Ising model on the triangular lattice, with J₁, J₂, J₄, J₅ and h

The infinite triangular lattice consists of the integer points (x, y), with metric R² = x² + xy + y². Each site has a spin σ = ±1, and H = Σ J σᵢσⱼ − Σ h σᵢ, counting each pair once, with couplings labelled by symmetry class.

class | R² | example | pairs per site
1 | 1 | (0,0) to (1,0) | 3
2 | 3 | (0,0) to (1,1) | 3
4 | 7 | (0,0) to (2,1) | 6
5 | 9 | (0,0) to (3,0) | 3

Bound the ground-state energy per site, E₀, for (J₁, J₂, J₄, J₅, h) = (4, −1, 2, 2, 13), (−3, 1, 1, 1, 1), (8, 5, 2, −4, 12) and (12, 1, −2, −1, 36).

With spatial averages M = ⟨σ⟩ and C = ⟨σᵢσⱼ⟩, the energy per site is E = 3J₁C₁ + 3J₂C₂ + 6J₄C₄ + 3J₅C₅ − hM. An inequality that holds in every state of a small cluster can be averaged over all the cluster's symmetry images. That makes it a linear constraint on these moments in any configuration, periodic or not. Below, a, b, c, … are the values on a cluster's sites, in order, and brackets give the classes of their pairs. Each step adds a constraint that the last optimum violates, and minimizes E again. The steps were picked from a wider search, with the final certificate known.

For (4, −1, 2, 2, 13), E = −13M + 12C₁ − 3C₂ + 12C₄ + 6C₅. Term by term, E ≥ −46 at the moments (M, C₁, C₂, C₄, C₅) = (1, −1, 1, −1, −1).
On the pair a (0,0), b (1,0) [in class 1], L₁ = ⟨(1−a)(1−b)⟩ = 1 − 2M + C₁ ≥ 0. It was −2 at the last optimum; now linear programming gives E ≥ −33 at (0, −1, 1, −1, −1).
On the equilateral triangle a (3,0), b (0,1), c (1,3) [all pairs in class 4], ⟨(a+b+c)²⟩ = 3 + 6C₄ ≥ 1, as the sum is odd, so L₂ = 1 + 3C₄ ≥ 0. It was −2; now E ≥ −25 at (0, −1, 1, −1/3, −1).
On (0,0), (3,0), (0,3) [all pairs in class 5], (a+b+c)² ≥ 1 gives L₃ = 1 + 3C₅ ≥ 0. It was −2; now E ≥ −21 at (0, −1, 1, −1/3, −1/3).
On (0,0), (1,0), (0,1) [all pairs in class 1], (a+b+c)² ≥ 1 gives L₄ = 1 + 3C₁ ≥ 0. It was −2; now E ≥ −52/3 at (1/3, −1/3, 1, −1/3, −1/3).
On (0,0), (3,0), (1,1) [ac, bc in class 2; ab in 5], (a+b−c)² ≥ 1 gives L₅ = 1 − 2C₂ + C₅ ≥ 0. It was −4/3; now E ≥ −46/3 at (1/3, −1/3, 1/3, −1/3, −1/3).
On the parallelogram a (0,−1), b (−1,0), c (2,0), d (1,1) [ab, cd in 1; ac, ad, bd in 4; bc in 5], ⟨(a+b+c+d−1)²⟩ = 5 − 8M + 4C₁ + 6C₄ + 2C₅ ≥ 1, so L₆ = 2 − 4M + 2C₁ + 3C₄ + C₅ ≥ 0. It was −4/3; now E ≥ −11 at (0, −1/3, 1/3, −1/3, −1/3).
On a (1,0), b (3,0), c (0,1), d (3,1), e (0,2), f (2,2), g (0,3), add these lines, whose means follow the arrows:
  −(a + b + c + d + e + g) → −6M
  2eg + ac + bd + ce → 5C₁
  −(bf + fg) → −2C₂
  2be + ad + af + bc + de + dg → 7C₄
  2bg + cd → 3C₅
  cg − ef → 0, in a further class 3, with R² = 4
Over 2⁷ states the least sum is −5, so L₇ = 5 − 6M + 5C₁ − 2C₂ + 7C₄ + 3C₅ ≥ 0. It was −2/3; now E ≥ −52/5 at (1/5, −1/3, 1/3, −1/15, −1/3).
On the centred triangle a (0,0), b (3,0), c (1,1), d (0,3) [ac, bc, cd in 2; ab, ad, bd in 5], ⟨(a+b−c+d−1)²⟩ = 5 − 4M − 6C₂ + 6C₅ ≥ 1, so L₈ = 2 − 2M − 3C₂ + 3C₅ ≥ 0. It was −2/5; now E ≥ −72/7 at (1/7, −1/3, 5/21, −1/7, −1/3).
The certificate is E + 72/7 = (1/7)L₃ + (17/14)L₄ + (3/2)L₆ + (15/14)L₇ + (2/7)L₈, in which no term is negative. From above, a search of periodic cells suggests σ = −1 only where x − y ≡ 0, 2, 4 mod 7 (7-site cell). Per cell 14 of 21, 8 of 21, 24 of 42 and 14 of 21 pairs are antiparallel, which matches the optimum, so E₀ = −72/7.
Relative to the ordering energy (a uniformly random configuration’s energy minus this one’s), 72/7, the gap went 347%, 221%, 143%, 104%, 69%, 49%, 6.9%, 1.1%, 0, and dropping one constraint reopens it to 2.8% (L₃), 20% (L₄), 10% (L₆), 6.9% (L₇) or 1.1% (L₈). As M = 1/7 + (2/21)L₃ − (1/42)L₄ − (1/2)L₆ + (3/14)L₇ − (1/7)L₈, any configuration within ε of E₀ has 1/7 − (1/2)ε ≤ M ≤ 1/7 + (2/3)ε.

For (−3, 1, 1, 1, 1), E = −M − 9C₁ + 3C₂ + 6C₄ + 3C₅. With L₁ to L₈, E ≥ −47/3 at (2/3, 1, −1, −1/3, −1/3).
On (0,0), (2,1) [in class 4], L₉ = ⟨(1−a)(1−b)⟩ = 1 − 2M + C₄ ≥ 0. It was −2/3; now E ≥ −46/3 at (1/3, 1, −1, −1/3, −1/3).
On (0,0), (1,0), (1,1) [ab, bc in 1; ac in 2], (a−b+c)² ≥ 1 gives L₁₀ = 1 − 2C₁ + C₂ ≥ 0. It was −2; now E ≥ −8 at (1/3, 5/9, 1/9, −1/3, −1/3).
On a (1,−1), b (0,0), c (1,0), d (3,0), e (0,2) [ab, ac, bc in 1; ce in 2; be, cd in 3; ad, ae, de in 4; bd in 5], ⟨(2a+b−c+2d+2e−1)²⟩ = 15 − 12M − 2C₁ − 4C₂ + 24C₄ + 4C₅ ≥ 1, so L₁₁ = 7 − 6M − C₁ − 2C₂ + 12C₄ + 2C₅ ≥ 0. It was −4/9, but (3/13, 23/39, 7/39, −1/3, −1/3) still reaches −8.
On (0,0), (1,0), (2,1) [ab in 1; bc in 2; ac in 4], (a−b+c)² ≥ 1 gives L₁₂ = 1 − C₁ − C₂ + C₄ ≥ 0. It was −4/39; now E ≥ −214/27 at (7/27, 5/9, 1/9, −1/3, −1/3).
On a (1,−1), b (0,0), c (3,0), d (1,1), e (2,1), f (0,2) [ab, ce, de, df in 1; bd, cd, ef in 2; ad, bf in 3; ac, ae, af, be, cf in 4; bc in 5], ⟨(a+b+c−d+e+f−1)²⟩ = 7 − 8M − 2C₂ + 10C₄ + 2C₅ ≥ 1, so L₁₃ = 3 − 4M − C₂ + 5C₄ + C₅ ≥ 0. It was −4/27; now E ≥ −71/9 at (2/9, 5/9, 1/9, −1/3, −1/3).
On a (0,−1), b (1,−1), c (0,0), d (1,0), e (2,0), f (0,1), g (1,1), k (2,1), l (−1,2), add:
  d + f − (a + b + e + k) − 2l → −4M
  −(ac + bd + cd + cf + de + df + dg + fg + gk) − 2fl → −11C₁
  cg → C₂
  ae + al + bk + bl + el + kl → 6C₄
Over 2⁹ states the least sum is −8, so L₁₄ = 8 − 4M − 11C₁ + C₂ + 6C₄ ≥ 0. It was −8/9; now E ≥ −23/3 at (0, 5/9, 1/9, −1/3, −1/3).
The certificate is E + 23/3 = (17/12)L₂ + L₃ + 3L₁₀ + (1/4)L₁₂ + (1/4)L₁₄. Take σ = −1 only where y ≡ 0, 1, 2 mod 6 (6-site cell). Per cell 4 of 18, 8 of 18, 24 of 36 and 12 of 18 pairs are antiparallel, which matches the optimum, so E₀ = −23/3.
Relative to the ordering energy, 23/3, the gap went 104%, 100%, 4.3%, 4.3%, 3.4%, 2.9%, 0, and dropping one constraint reopens it to 32% (L₂), 17% (L₃), 61% (L₁₀), 1.1% (L₁₂) or 2.9% (L₁₄). For general couplings the multipliers are (4J₁ + 8J₂ + 24J₄ − 3h)/12 on L₂, J₅ on L₃, J₂ − J₁ − h on L₁₀, (−4J₁ − 8J₂ − 3h)/4 on L₁₂ and h/4 on L₁₄. Varying h alone, the proof holds for 0 ≤ h ≤ 4/3.

For (8, 5, 2, −4, 12), E = −12M + 24C₁ + 15C₂ + 12C₄ − 12C₅. With L₁ to L₁₄, E ≥ −43 at (1/3, −1/3, −1, −1/3, 1).
On (2,0), (0,1), (1,2) [all pairs in class 2], (a+b+c)² ≥ 1 gives L₁₅ = 1 + 3C₂ ≥ 0. It was −2; now E ≥ −33 at (1/3, −1/3, −1/3, −1/3, 1).
On a (0,−1), b (1,−1), c (−1,0), d (1,0), e (2,0), f (−1,1), g (0,1), k (0,2), add:
  −(b + d + e + f + g + k) → −6M
  bd + de + dg + fg + gk − (ab + cf) − 2ac → C₁
  af + bc + bg + df + dk + eg → 6C₂
  2(ae + bk + ck + ef) → 8C₄
  −2(ak + ce) → −4C₅
  bf − ek → 0, in class 3
Over 2⁸ states the least sum is −7, so L₁₆ = 7 − 6M + C₁ + 6C₂ + 8C₄ − 4C₅ ≥ 0. It was −4; now E ≥ −27 at (1/3, −1/3, −1/3, 1/6, 1).
On a (0,0), b (1,0), c (2,0), d (−1,1), e (0,1), f (1,1), g (2,1), k (0,2), l (1,2), add:
  −(a + b + c + e + f + g + k + l) → −8M
  5de + ab + ae + bc + be + bf + cf + cg + ef + ek + fg + fk + fl + gl + kl → 19C₁
  af + bg + bk + ce + cl + el + gk → 7C₂
  ag + al → 2C₄
  −5dg → −5C₅
  ac + ak + bl + ck − 4eg → 0, in class 3
Over 2⁹ states the least sum is −9, so L₁₇ = 9 − 8M + 19C₁ + 7C₂ + 2C₄ − 5C₅ ≥ 0. It was −7; now E ≥ −1149/53 at (−49/159, −29/159, −1/3, −1/3, 1).
On (0,0), (3,0), (0,1) [ac in 1; bc in 4; ab in 5], (b+c−a)² ≥ 1 gives L₁₈ = 1 − C₁ + C₄ − C₅ ≥ 0. It was −8/53; now E ≥ −21 at (−8/39, −7/39, −1/3, −1/3, 11/13).
On a (1,−1), b (2,−1), c (0,0), d (1,0), e (2,0), f (0,1), g (1,1), k (2,1), l (0,2), m (1,2), add:
  8(ad + gm) + 2(bd + be + cd + cf + de + df + dg + eg + ek + fg + fl + gk + gl) + ab + ac + km + lm → 46C₁
  2(bc + bg + cg + dk + dl + ef + kl) + ae + af + em + fm → 18C₂
  2(bl + ck) + ak + al + bm + cm → 8C₄
  −14am → −14C₅
  2(bf + bk + ce + cl + el + fk) − 6(ag + dm) → 0, in class 3
Over 2¹⁰ states the least sum is −22, so L₁₉ = 11 + 23C₁ + 9C₂ + 4C₄ − 7C₅ ≥ 0. It was −44/13; now E ≥ −59/3 at (1/9, −1/27, −1/3, −1/27, 1).
The certificate is E + 59/3 = L₁₆ + (3/4)L₁₇ + (5/6)L₁₈ + (5/12)L₁₉ + (1/2)(1 − C₅). Take σ = −1 only at (0,0), (2,0), (2,1), (0,2), with periods (3,0), (0,3) (9-site 3×3 cell). Per cell 14 of 27, 18 of 27, 28 of 54 and 0 of 27 pairs are antiparallel, which matches the optimum, so E₀ = −59/3.
Relative to the ordering energy, 59/3, the gap went 119%, 68%, 37%, 10%, 6.8%, 0, and dropping one constraint reopens it to 6.8% (L₁₆), 11% (L₁₇), 0.75% (L₁₈) or 6.8% (L₁₉). The simpler choice of σ = −1 only where y ≡ 0 mod 3 (3-site cell) has moments (1/3, 1/9, −1/3, 1/9, 1), so the certificate's nonzero terms are L₁₇ = 4/3 and L₁₉ = 4, and it lies (3/4)·(4/3) + (5/12)·4 = 8/3 above the lower bound.

For (12, 1, −2, −1, 36), E = −36M + 36C₁ + 3C₂ − 12C₄ − 3C₅. With L₁ to L₁₉, E ≥ −264/7 at (1/3, −1/3, 3/7, 1, 1).
On a (−1,−1), b (0,0), c (1,0), d (0,1) [bc, bd, cd in 1; ab in 2; ac, ad in 4], ⟨(b+c+d−a−1)²⟩ = 5 − 4M + 6C₁ − 2C₂ − 4C₄ ≥ 1, so L₂₀ = 2 − 2M + 3C₁ − C₂ − 2C₄ ≥ 0. It was −44/21; now E ≥ −504/17 at (9/17, 1/17, −1/3, 37/51, 1).
On a (2,−2), b (−1,0), c (0,0), d (1,0), e (2,0), f (0,1), g (1,1) [bc, cd, cf, de, df, dg, eg, fg in 1; ad, bf, cg, ef in 2; ac, ae, bd, ce in 3; ab, af, ag, bg in 4; be in 5], ⟨(b+c+d+e+f+g−a−2)²⟩ = 11 − 20M + 16C₁ + 4C₂ − 4C₄ + 2C₅ ≥ 1, so L₂₁ = 5 − 10M + 8C₁ + 2C₂ − 2C₄ + C₅ ≥ 0. It was −16/17; now E ≥ −136/5 at (7/15, −1/15, 1/45, 19/45, 1).
On a (0,0), b (1,0), c (2,0), d (0,1), e (1,1), f (2,1), add:
  −(a + f) − 2(b + c + d + e) → −10M
  ab + ad + bc + bd + be + ce + cf + de + ef → 9C₁
  cd → C₂
  −af → −C₄
Over 2⁶ states the least sum is −5, so L₂₂ = 5 − 10M + 9C₁ + C₂ − C₄ ≥ 0. It was −2/3; now E ≥ −406/15 at (17/45, −1/45, −13/45, 11/15, 1).
On a (0,−1), b (1,−1), c (−1,0), d (0,0), e (1,0), f (2,0), g (−1,1), k (0,1), l (1,1), m (0,2), add:
  −3(a + c + l) − 6(b + e + g + k) − 9d → −42M
  4(bd + dg + fl + lm) + 3(ab + ac + ad + cd + cg) + 2(de + dk + ek + el + kl) + be + ef + gk + km → 45C₁
  3(ag + bc) + bk + eg + em + fk − dl − 3(bf + gm) → 3C₂
  −3(af + al + bm + cl + cm + fg) → −18C₄
  −3(am + cf) → −6C₅
  4(bg + fm) − 2(bl + df + dm + gl) → 0, in class 3
Over 2¹⁰ states the least sum is −26, so L₂₃ = 26 − 42M + 45C₁ + 3C₂ − 18C₄ − 6C₅ ≥ 0. It was −164/15; now E ≥ −21 at (1/2, 0, 1/3, 1/3, 0).
The certificate is E + 21 = (33/148)L₁ + (9/148)L₈ + (51/148)L₂₁ + (27/37)L₂₂ + (87/148)L₂₃. Take σ = −1 only where x − y ≡ 0 mod 4 (4-site cell). Per cell 6 of 12, 4 of 12, 8 of 24 and 6 of 12 pairs are antiparallel, which matches the optimum, so E₀ = −21.
Relative to the ordering energy, 21, the gap went 80%, 41%, 30%, 29%, 0, and dropping one constraint reopens it to 0.17% (L₁), 2.4% (L₂₁), 2.2% (L₂₂) or 29% (L₂₃). Dropping just L₈ costs nothing. The simpler choice of σ = −1 only where x − y ≡ 0 mod 3 (3-site √3×√3 cell) has moments (1/3, −1/3, 1, −1/3, 1), so the certificate's nonzero terms are L₈ = 4/3 and L₂₁ = 8/3, and it lies (9/148)·(4/3) + (51/148)·(8/3) = 1 above the lower bound.

The searches whose results were kept took 3 s.